A spin-8 Bose gas with collision energies 0, 7, 6, 1, 7, 7, 4, 4, 1: bounds for all particle numbers

N bosons of spin f = 8 share one spatial mode, so each has 17 states. With n_F the number of pairs of total spin F = 0, 2, 4, 6, 8, 10, 12, 14, 16,
H = 7 n₂ + 6 n₄ + n₆ + 7 n₈ + 7 n₁₀ + 4 n₁₂ + 4 n₁₄ + n₁₆.
Bound the ground-state energy E_N for every N, and the energy per pair e = lim 2E_N/N².

After allowing for any numerical error, bounds are rounded outwards (lower ones down, upper ones up), and the certificate's constant and x_F terms down.

The energy per pair is linear in the fractions x_F of pairs with each F, and any condensate bounds it from above. In one Zeeman state the x_F are squared Clebsch–Gordan coefficients, and the energies are about 1 for |8⟩, 2.452 for |7⟩, 2.799 for |6⟩, 3.791 for |5⟩, 4.171 for |4⟩, 3.262 for |3⟩, 3.743 for |2⟩, 3.975 for |1⟩ and 3.617 for |0⟩. The lowest has x = (0, 0, 0, 0, 0, 0, 0, 0, 1). Among all superpositions of two Zeeman states, the following have the two lowest interior minima. The state √p |7⟩ + √(1 − p) |6⟩ has (76/31) p² + (2516/899) (1 − p)² + (104/31) p(1 − p), which is 4700/2201 ≤ 2.135394 at p = 42/71. The state √p |6⟩ + √(1 − p) |5⟩ has at most (2516/899) p² + 3.7907950 (1 − p)² + (3592/899) p(1 − p), which is at most 2.551385 at p = 0.691. A search over all 17 amplitudes finds nothing below the best of these, so e ≤ 1.000000, with x ≈ (0, 0, 0, 0, 0, 0, 0, 0, 1.000).

For k = 1, …, 16, the rank-k multipole's square, N + 2 Σ R_k(F) n_F with the 6j symbol R_k(F) = 17{8 8 F; 8 8 k}, isn't negative. So G_k = Σ R_k(F) x_F ≥ −1/(N − 1), which tends to 0. Minimizing over the x_F under such conditions bounds e from below. Start from e ≥ 0 at x₀ = 1, and each time impose the violated one that gains most. Only the closest runners-up are named, and bounds come from the unrounded minima.
1. G₁₃ ≈ −x₀ + 0.3969 x₂ − 0.095 x₄ − 0.202 x₆ + 0.354 x₈ + 0.202 x₁₀ + 0.0282 x₁₂ + 0.001 x₁₄ + 5×10⁻⁶ x₁₆ is −1 there. Imposing G₁₃ ≥ 0 gives e ≥ 0.999995, at x₀ ≈ 0.00000468 and x₁₆ ≈ 0.99999532. In its place, G₉ (which was −1.0) would give 0.996352, G₇ (which was −1.0) would give 0.968003 and G₁₁ (which was −1.0) would give 0.752691.
2. G₁₅ ≈ −x₀ − 0.1754 x₂ + 0.4561 x₄ + 0.3371 x₆ + 0.0952 x₈ + 0.0121 x₁₀ + 0.0006 x₁₂ + 1×10⁻⁵ x₁₄ + 3×10⁻⁸ x₁₆ is −4.65×10⁻⁶ there. Imposing G₁₅ ≥ 0 gives e ≥ 0.999997, at x₀ ≈ 0.000003, x₆ ≈ 0.000009 and x₁₆ ≈ 0.999988.
All 16 now hold. As Σ x_F = 1,
7 x₂ + 6 x₄ + x₆ + 7 x₈ + 7 x₁₀ + 4 x₁₂ + 4 x₁₄ + x₁₆ ≥ 0.999997 + 0.6253 G₁₃ + 0.3747 G₁₅ + 5.8175396 x₂ + 4.8885089 x₄ + 0.0000098 x₆ + 5.7429745 x₈ + 5.8691375 x₁₀ + 2.982096 x₁₂ + 2.9993513 x₁₄,
so for every N, 0.999997 N(N − 1) − N ≤ 2E_N ≤ N(N − 1). This certificate is rounded.

Before rounding, the two sides agree within 10⁻⁵, so no condensate beats the best one found by more than that, while the mean over all pair states is 617/153. Unrounded, the best condensate has, for k ≤ 8, G₁ ≈ 0.89, G₂ ≈ 0.70, G₃ ≈ 0.49, G₄ ≈ 0.30, G₅ ≈ 0.17, G₆ ≈ 0.079, G₇ ≈ 0.033, G₈ ≈ 0.012.

At finite N, the bounds on E_N are:
N | ≥ (same certificate) | ≥ (linear program at this N) | ≤ (diagonalization) | ≤ (condensate)
4 | 3.9 | 3.9 | 6.0 | 6.0
5 | 7.4 | 7.4 | 10.0 | 10.0
6 | 11.9 | 11.9 | 15.0 | 15.0
8 | 23.9 | 23.9 | 28.0 | 28.0